Eleven neutrons in the 0k17/2 shell with a schematic force: bounds on the ground state

Eleven neutrons occupy one j = 17/2 orbit, a finite basis of 18 states. In MeV,
H = 3 n₀ − 3 n₂ + 3 n₄ − 3 n₆ − 2 n₈ + 3 n₁₀ − 3 n₁₂ − n₁₆,
where n_J counts the pairs of angular momentum J = 0, 2, …, 16. Bound E, the lowest of the 1,117 levels with any total spin I.

After allowing for any numerical error, bounds are rounded outwards (lower ones down, upper ones up), and the certificate's collected terms down. Gaps and percentages come from the printed numbers.

⟨H⟩ depends only on the mean n_J ≥ 0, so minimizing it under any conditions that every state obeys bounds E from below. There are 11·10/2 = 55 pairs, so E ≥ 55·(−3) = −165. That minimum has n₂ = 55.

The square of the rank-k multipole operator (k = 1, …, 17) can't be negative. Recoupled into pairs, it is G_k = 11 + 2 Σ R_k(J) n_J ≥ 0, with R_k(J) = −18{17/2 17/2 J; 17/2 17/2 k} (a 6j symbol). The seven holes form pairs too. In a channel of w = 2J + 1 states, reordering the operators counts h_J = n_J + w(1 − 2·11/18) ≥ 0 of them, so n₀ ≥ 2/9, n₂ ≥ 10/9, n₄ ≥ 2, n₆ ≥ 26/9, n₈ ≥ 34/9, n₁₀ ≥ 14/3, n₁₂ ≥ 50/9, n₁₄ ≥ 58/9 and n₁₆ ≥ 22/3. With v particles unpaired (the seniority), the quasi-spin Casimir gives n₀ = (11 − v)(9 − v)/36. The levels divide into 1 with v = 1, 35 with v = 3, 289 with v = 5 and 792 with v = 7, so n₀ ≤ 20/9.

Of these 27 inequalities the minimum violates 16. Each step imposes the violated one that raises the bound most. Only the closest runners-up are named, and bounds come from the unrounded minima.
1. Imposing n₁₀ ≥ 14/3 gives E ≥ −137.00, at n₂ = 151/3 and n₁₀ = 14/3. In its place, n₁₄ ≥ 58/9 would give −145.67, G₁₂ (which was −44) would give −147.69 and n₁₆ ≥ 22/3 would give −150.34.
2. Imposing n₁₄ ≥ 58/9 gives E ≥ −117.67, at n₂ = 395/9, n₁₀ = 14/3 and n₁₄ = 58/9. In its place, G₁₂ (which was −41) would give −120.74, n₁₆ ≥ 22/3 would give −122.34 and n₄ ≥ 2 would give −125.00.
3. Imposing n₁₆ ≥ 22/3 gives E ≥ −103.00, at n₂ = 329/9, n₁₀ = 14/3, n₁₄ = 58/9 and n₁₆ = 22/3. In its place, G₁₂ (which was −35) would give −104.05.
4. Imposing n₄ ≥ 2 gives E ≥ −91.00, at n₂ = 311/9, n₄ = 2, n₁₀ = 14/3, n₁₄ = 58/9 and n₁₆ = 22/3. In its place, G₁₂ (which was −28) would give −92.96.
5. G₁₂ ≈ 11 + 2 n₀ − 1.0065 n₂ + 0.7724 n₄ − 0.6705 n₆ + 0.5802 n₈ − 0.3031 n₁₀ − 0.5584 n₁₂ − 0.0918 n₁₄ − 0.0025 n₁₆ is −24.3 there. Imposing G₁₂ ≥ 0 gives E ≥ −83.30, at n₄ = 2, n₈ ≈ 7.71, n₁₀ = 14/3, n₁₂ ≈ 26.85, n₁₄ = 58/9 and n₁₆ = 22/3. In its place, n₈ ≥ 34/9 would give −87.23.
6. G₂ = 11 + (6460 n₀ + 5749 n₂ + 4195 n₄ + 2050 n₆ − 290 n₈ − 2285 n₁₀ − 3251 n₁₂ − 2360 n₁₄ + 1360 n₁₆)/3230 is −19.0 there. Imposing G₂ ≥ 0 gives E ≥ −82.22, at n₄ = 2, n₆ ≈ 11.00, n₈ ≈ 8.79, n₁₀ = 14/3, n₁₂ ≈ 14.77, n₁₄ = 58/9 and n₁₆ = 22/3. In its place, G₆ (which was −4.7) would give −82.28.
7. G₁ = 11 − (646 n₀ + 622 n₂ + 566 n₄ + 478 n₆ + 358 n₈ + 206 n₁₀ + 22 n₁₂ − 194 n₁₄ − 442 n₁₆)/323 is −8.60 there. Imposing G₁ ≥ 0 gives E ≥ −77.95, at n₂ ≈ 5.38, n₄ = 2, n₈ ≈ 8.78, n₁₀ = 14/3, n₁₂ ≈ 18.25, n₁₄ = 58/9 and n₁₆ ≈ 9.47. In its place, n₀ ≥ 2/9 would give −81.39.
8. Imposing n₀ ≥ 2/9 gives E ≥ −77.27, at n₀ = 2/9, n₂ ≈ 5.35, n₄ = 2, n₈ ≈ 8.31, n₁₀ = 14/3, n₁₂ ≈ 18.63, n₁₄ = 58/9 and n₁₆ ≈ 9.38. In its place, G₁₀ (which was −3.0) would give −77.87.
9. G₁₁ ≈ 11 − 2 n₀ + 0.9118 n₂ − 0.565 n₄ + 0.3878 n₆ − 0.3473 n₈ + 0.4639 n₁₀ − 0.6766 n₁₂ − 0.2446 n₁₄ − 0.0104 n₁₆ is −0.70 there. Imposing G₁₁ ≥ 0 gives E ≥ −77.17, at n₀ = 2/9, n₂ ≈ 2.609, n₄ = 2, n₆ ≈ 4.708, n₈ ≈ 7.467, n₁₀ = 14/3, n₁₂ ≈ 17.030, n₁₄ = 58/9 and n₁₆ ≈ 9.852. In its place, G₁₀ (which was −2.5) would give −77.20.
10. G₆ ≈ 11 + 2 n₀ + 0.6347 n₂ − 0.7703 n₄ − 0.4437 n₆ + 0.6201 n₈ + 0.2212 n₁₀ − 0.6705 n₁₂ + 0.518 n₁₄ − 0.7248 n₁₆ is −0.088 there. Imposing G₆ ≥ 0 gives E ≥ −77.15, at n₀ = 2/9, n₂ ≈ 2.68, n₄ = 2, n₆ ≈ 4.60, n₈ ≈ 7.49, n₁₀ = 14/3, n₁₂ ≈ 17.05, n₁₄ = 58/9 and n₁₆ ≈ 9.85.
Now all 27 hold, and n₁₆ ≥ 22/3 and G₂ are no longer tight. For a certificate, subtract the conditions with rounded multipliers, collect terms, and give all 55 pairs the lowest coefficient:
H ≥ H − 4.962 h₁₀ − 1.581 h₁₄ − 5.576 h₄ − 1.015 G₁₂ − 0.6 G₁ − 5.343 h₀ − 0.8728 G₁₁ − 0.1402 G₆
≥ 16.7760 − 1.7078 n₀ − 1.7078 n₂ − 1.7075 n₄ − 1.7079 n₆ − 1.7078 n₈ − 1.7076 n₁₀ − 1.7079 n₁₂ − 1.7074 n₁₄ − 1.7079 n₁₆
≥ 16.7760 − 55·1.7079 ≥ −77.16. The unrounded certificate, which isn't printed, proves the stronger −77.15.
Leaving out one group at a time, the linear program falls to −89.90 without the hole pairs, to −83.31 without the even-rank G_k and to −81.16 without the odd-rank G_k, and can spare seniority.

Trial states in this sector bound E from above. The one of seniority 1, with n_J ≈ 2.22, 1.74, 3.13, 4.51, 5.90, 7.29, 8.68, 10.07, 11.46, gives E ≤ −30.13. The best vector in 1,117 determinants (90 ms), with n_J ≈ 0.32, 2.43, 2.87, 6.49, 6.79, 5.83, 9.83, 9.19, 11.25, gives E ≤ −54.02. The best vector's excess of 23.14 MeV over −77.16 comes from the certificate's terms (multiplier times value in the unrounded state), led by 4.962·1.17 for h₁₀ (25%), 5.576·0.870 for h₄ (21%), 1.581·2.75 for h₁₄ (19%), 0.8728·4.81 for G₁₁ (18%) and 1.015·2.86 for G₁₂ (13%).

For O of the form a†a†a† (T1) or a†a†a (T2), the three-body terms of O†O + OO† ≥ 0 cancel, which leaves 46 matrix conditions on the n_J, of size ≤ 9. Step 10 violates 26, above all T2 at rank 13/2. That one implies 72 n₀ + n₂ + 141 n₄ − 5 n₆ + 12 n₈ + 18 n₁₀ − 40 n₁₂ − 9 n₁₄ + 5 n₁₆ ≥ 0, where step 10 has −239, and this cut alone gives −71.51. With all 46, a minimum (uncertified) has n_J ≈ 0.29, 2.37, 2.67, 5.87, 7.50, 5.24, 11.98, 7.70, 11.39.
conditions | E ≥ | gap | time
sum rules | −165.00 | 653% | <1 ms
linear program | −77.15 | 136% | 4 ms
+ T1 | −70.44 | 97% | 40 ms
+ T2 | −62.48 | 50% | 0.1 s
Gaps to the upper bound are shares of the 16.99 MeV of binding below −37.03, the mean energy of all states. So −62.48 ≤ E ≤ −54.02 MeV, with the lower bound from the T2 row, whose own certificate isn't printed.

At fixed I, Σ J(J + 1) n_J is fixed too, and each spin gets its own two lower bounds and upper bound. Here are eight of them.
I | levels | linear program | + T1, T2 | E ≤
1/2 | 8 | −77.15 | −60.55 | −49.36
3/2 | 16 | −77.13 | −60.95 | −54.02
5/2 | 24 | −77.09 | −61.58 | −51.75
7/2 | 31 | −77.04 | −62.30 | −52.00
9/2 | 38 | −76.97 | −62.45 | −53.52
11/2 | 43 | −76.89 | −62.35 | −52.72
13/2 | 49 | −76.79 | −62.24 | −53.06
15/2 | 52 | −76.68 | −62.12 | −52.84
The ground state lies at or below −54.02. Run on all 38 possible spins, listed or not, the linear program excludes none. Adding T1 and T2 leaves I ≤ 51/2, the least bound among the rest being −53.25 at I = 53/2. The least of all the spins' bounds, at I = 9/2, sharpens the result to E ≥ −62.45 MeV.